Closed-form bounds for a 15-site piece of the square lattice in the Hubbard model

The sites, with one orbital each, lie on a square grid:

 1   2
 3   4       5   6
 7   8   9  10  11
12  13
    14  15

The 18 nearest-neighbour bonds are 1–2, 3–4, 5–6, 7–8–9–10–11, 12–13–14–15, 1–3, 2–4, 3–7, 4–8, 5–10, 6–11, 7–12 and 8–13. The Hamiltonian is H = −t Σ hᵢⱼ + U Σ nᵢ↑nᵢ↓, where hᵢⱼ = Σσ (c†ᵢσ cⱼσ + h.c.) hops along a bond. Here t = 1 and U = 1, so energies are in units of t.

We bracket E₀, the lowest energy of this finite lattice model with 15 electrons, from the bond graph and its spectrum. Working figures are rounded, while bounds come from interval arithmetic.

Bounds are rounded outwards (lower ones down, upper ones up), and working figures to the nearest. Gaps and percentages come from the printed bounds.

The graph is bipartite, with the eight sites 1, 4, 5, 7, 9, 11, 13 and 15 on one sublattice and seven on the other, so by Lieb's theorem the ground state has spin 1/2. Its adjacency matrix A has one zero eigenvalue, and the others are ±x, where y = x² solves y⁷ − 18y⁶ + 116y⁵ − 334y⁴ + 436y³ − 239y² + 41y − 2 = 0. So x = 2.7524, 2.1403, 1.8146, 1.1702, 0.9667, 0.4035 and 0.2898. Dropping the repulsion gives E₀ ≥ −2Σx ≥ −19.076.

At half filling the repulsion equals 0.5Σ(nᵢ − 1)². Give each site all of its repulsion and half of each hop. Its d neighbours act as one orbital with hopping √d/2, so that star's lowest energy is 0.25 − √(0.0625 + d). With one of degree 1, eight of degree 2, five of degree 3 and one of degree 4, E₀ ≥ −0.7808 − 8×1.1862 − 5×1.5000 − 1.7656 = −19.5360, which is below −2Σx.

Langer and Mattis's bound splits H − 3.75 by spin, into two copies of Tσ + 0.25Σsᵢ(nᵢσ − ½), where Tσ is one spin's hopping and sᵢ = 2nᵢ,−σ − 1 = ±1 is conserved. With s the diagonal matrix of those signs, each is at least −½tr√(A² + 0.0625 − 0.25(As + sA)). Changing sign on one sublattice reverses only the last term, so by concavity it can be dropped:
E₀ ≥ 3.75 − tr√(A² + 0.0625) ≈ 3.75 − 2(2.7637 + 2.1549 + 1.8317 + 1.1966 + 0.9985 + 0.4747 + 0.3827) − 0.25 = −16.1056, and the certified bound is E₀ ≥ −16.106.

For upper bounds, let the two spins fill the negative levels of −A with opposite staggered potentials ±Δ. At Δ = 0.1, with ω = √(x² + Δ²), each eigenvalue ±x contributes −x²/ω to the hopping energy and Δ/ω to the total staggered moment.

x | eigenvalues | ω | x²/ω | Δ/ω
2.7524 | 2 | 2.7542 | 2.7506 | 0.0363
2.1403 | 2 | 2.1426 | 2.1380 | 0.0467
1.8146 | 2 | 1.8174 | 1.8118 | 0.0550
1.1702 | 2 | 1.1745 | 1.1659 | 0.0851
0.9667 | 2 | 0.9719 | 0.9615 | 0.1029
0.4035 | 2 | 0.4157 | 0.3917 | 0.2406
0.2898 | 2 | 0.3066 | 0.2739 | 0.3262
0.0000 | 1 | 0.1000 | 0.0000 | 1.0000

The hopping energy is −18.9868, and the moment per site is m = 0.18571. Each site's double occupancy is (1 − mᵢ²)/4, and uneven moments only lower the total, so this spin-density wave's repulsion is at most 3.75(1 − m²) ≈ 3.6207, and E₀ ≤ −15.366. A self-consistent unrestricted determinant reaches −15.460, with |n↑ − n↓| = 0.54 (5, 11), 0.10 (6), 0.04 (10), 0.03 (9), 0.02 (1, 4), 0.01 (2, 8, 12), 0.004 (3, 13, 15), 0.003 (7) and 0.001 (14) on the sites in brackets.

A product of singlets puts the two-electron ground state on 2–4, 3–7, 5–10, 6–11, 8–9, 12–13 and 14–15 (0.5 − √4.25 = −1.56155 each), and leaves one electron on site 1. The other 11 bonds average to zero, so E₀ ≤ −10.930.

With the unrestricted determinant, −16.106 ≤ E₀ ≤ −15.460, a gap of 4.2% of that state's binding energy from separate sites. The ground state is also a trial state at any other U′, with energy E₀ + (U′ − 1)D, where D = Σ⟨nᵢ↑nᵢ↓⟩. Langer and Mattis's bound is −19.076 at U′ = 0 and −13.015 at U′ = 2.5, so (−13.015 + 15.460)/1.5 ≤ D ≤ (−15.460 + 19.076)/1. The mean double occupancy D/15 therefore lies between 0.108 and 0.242.